Testing the textbook uncertainty estimate for a Coulomb potential with a 1/r³ core in three dimensions

(a) A particle in three dimensions has H = −∇² + V with V = 1/r³ − 8/r (ħ²/2m = 1). E₀ is its lowest energy with angular momentum ℓ = 1. The kinetic energy here is at least (25/4)/⟨r²⟩. Let C be the minimum over s > 0 of F = 25/(4s²) + V(s). Prove or refute the claim E₀ ≥ C.
(b) As in (a), with V = 1/r³ − 12/r.
(c) As in (a), with V = 1/r³ − 20/r.

Bounds, including those on C, are rounded outwards (lower ones down, upper ones up). Gaps and percentages come from the rounded numbers as printed.

(a) Writing ψ = rYf(r), with Y a spherical harmonic, makes f a radial function in 5 dimensions, with ∇²f = f″ + 4f′/r and weight r⁴.

Jensen's inequality would settle it if V were convex in r², but −8/r is concave in it. Here F = −8/s + 25/(4s²) + 1/s³, and
  s³(F + 116/49) = 116s³/49 − 8s² + 25s/4 + 1 = (s − 7/4)²(116s/49 + 2/7) + 1/8 ≥ 0
while F(5/3) = −24/5 + 9/4 + 27/125 = −1167/500 = −2.334. So C is at most that, and at least −116/49 > −2.368.

Take f = φ = r e^(−2r), so that f′/φ = 1/r − 2. Averaging over the normalized φ², ⟨rⁿ⁺¹⟩/⟨rⁿ⟩ = (n + 7)/4, so ⟨1/r³⟩ = 8/15, ⟨1/r²⟩ = 8/15 and ⟨1/r⟩ = 2/3. Then
  kinetic = ⟨4 − 4/r + 1/r²⟩ = 4 − 8/3 + 8/15 = 28/15
  potential = ⟨−8/r + 1/r³⟩ = −16/3 + 8/15 = −24/5
and E₀ ≤ 28/15 − 24/5 = −44/15 < −2.933. That is less than C, so the claim is false.

A valid lower bound. For real W(r), integrating ‖f′ + Wf‖² by parts gives H = A†A + U, with A = d/dr + W and U = V + div W − W², where div W = W′ + 4W/r (it is enough to treat f that vanish near r = 0). As A†A ≥ 0, E₀ ≥ inf U, and a number lies under U if the difference can be written with no negative term. With W = b + a/r, U = −b² + (−2ab + 4b − 8)/r + (3a − a²)/r² + 1/r³, and inf U is largest near a = −0.501 and b = 1.75. For W = 7/4 − 1/(2r),
  div W = 7/r − 3/(2r²) and W² = 49/16 − 7/(4r) + 1/(4r²)
  U = −49/16 + 3/(4r) − 7/(4r²) + 1/r³
  r³(U + 37/12) = r³/48 + 3r²/4 − 7r/4 + 1 = (r − 1)²(r/48 + 71/192) + (27/64)(r − 11/9)² ≥ 0
so E₀ ≥ −37/12 > −3.084.

So −3.084 ≤ E₀ ≤ −2.933, a gap of 5.1% of the binding energy. Numerically (uncertified) E₀ ≈ −2.9381. On the same scale the lower bound misses it by 5.0%, and the upper by 0.17%. C ≈ −2.3445 lies above the numerical E₀ by 20% of that scale.

(b) Jensen's inequality would settle it if V were convex in r², but −12/r is concave in it. Here F = −12/s + 25/(4s²) + 1/s³, and
  s³(F + 51/10) = 51s³/10 − 12s² + 25s/4 + 1 = (s − 5/4)²(51s/10 + 47/96) + (25/96)(s − 19/20)² ≥ 0
while F(4/3) = −9 + 225/64 + 27/64 = −81/16 < −5.06. So C is at most that, and at least −51/10 = −5.1.

Take f = φ = r^(3/2) e^(−3r), so that f′/φ = 3/(2r) − 3. Averaging over the normalized φ², ⟨rⁿ⁺¹⟩/⟨rⁿ⟩ = (n + 8)/6, so ⟨1/r³⟩ = 36/35, ⟨1/r²⟩ = 6/7 and ⟨1/r⟩ = 6/7. Then
  kinetic = ⟨9 − 9/r + 9/(4r²)⟩ = 9 − 54/7 + 27/14 = 45/14
  potential = ⟨−12/r + 1/r³⟩ = −72/7 + 36/35 = −324/35
and E₀ ≤ 45/14 − 324/35 = −423/70 < −6.04. That is less than C, so the claim is false.

A valid lower bound. With W = b + a/r, U = −b² + (−2ab + 4b − 12)/r + (3a − a²)/r² + 1/r³, and inf U is largest near a = −0.646 and b = 2.53. For W = 5/2 − 2/(3r),
  div W = 10/r − 2/r² and W² = 25/4 − 10/(3r) + 4/(9r²)
  U = −25/4 + 4/(3r) − 22/(9r²) + 1/r³
  r³(U + 13/2) = r³/4 + 4r²/3 − 22r/9 + 1 = (r − 2/3)²(r/4 + 11/12) + (3/4)(r − 8/9)² ≥ 0
so E₀ ≥ −13/2 = −6.5.

So −6.50 ≤ E₀ ≤ −6.04, a gap of 7.5% of the binding energy. Numerically (uncertified) E₀ ≈ −6.097. On the same scale the lower bound misses it by 6.6%, and the upper by 0.93%. C ≈ −5.088 lies above the numerical E₀ by 17% of that scale.

(c) Jensen's inequality would settle it if V were convex in r², but −20/r is concave in it. Here F = −20/s + 25/(4s²) + 1/s³, and
  s³(F + 40/3) = 40s³/3 − 20s² + 25s/4 + 1 = (s − 4/5)²(40s/3 + 431/384) + (27/128)(s − 52/45)² ≥ 0
while F(3/4) = −80/3 + 100/9 + 64/27 = −356/27 < −13.18. So C is at most that, and at least −40/3 > −13.34.

Take f = φ = r e^(−4r), so that f′/φ = 1/r − 4. Averaging over the normalized φ², ⟨rⁿ⁺¹⟩/⟨rⁿ⟩ = (n + 7)/8, so ⟨1/r³⟩ = 64/15, ⟨1/r²⟩ = 32/15 and ⟨1/r⟩ = 4/3. Then
  kinetic = ⟨16 − 8/r + 1/r²⟩ = 16 − 32/3 + 32/15 = 112/15
  potential = ⟨−20/r + 1/r³⟩ = −80/3 + 64/15 = −112/5
and E₀ ≤ 112/15 − 112/5 = −224/15 < −14.93. That is less than C, so the claim is false.

A valid lower bound. With W = b + a/r, U = −b² + (−2ab + 4b − 20)/r + (3a − a²)/r² + 1/r³, and inf U is largest near a = −0.868 and b = 3.98. For W = 39/10 − 4/(5r),
  div W = 78/(5r) − 12/(5r²) and W² = 1521/100 − 156/(25r) + 16/(25r²)
  U = −1521/100 + 46/(25r) − 76/(25r²) + 1/r³
  r³(U + 399/25) = 3r³/4 + 46r²/25 − 76r/25 + 1 = (r − 3/5)²(3r/4 + 39/16) + (121/400)(r − 7/11)² ≥ 0
so E₀ ≥ −399/25 = −15.96.

So −15.96 ≤ E₀ ≤ −14.93, a gap of 6.8% of the binding energy. Numerically (uncertified) E₀ ≈ −15.042. On the same scale the lower bound misses it by 6.1%, and the upper by 0.74%. C ≈ −13.284 lies above the numerical E₀ by 12% of that scale.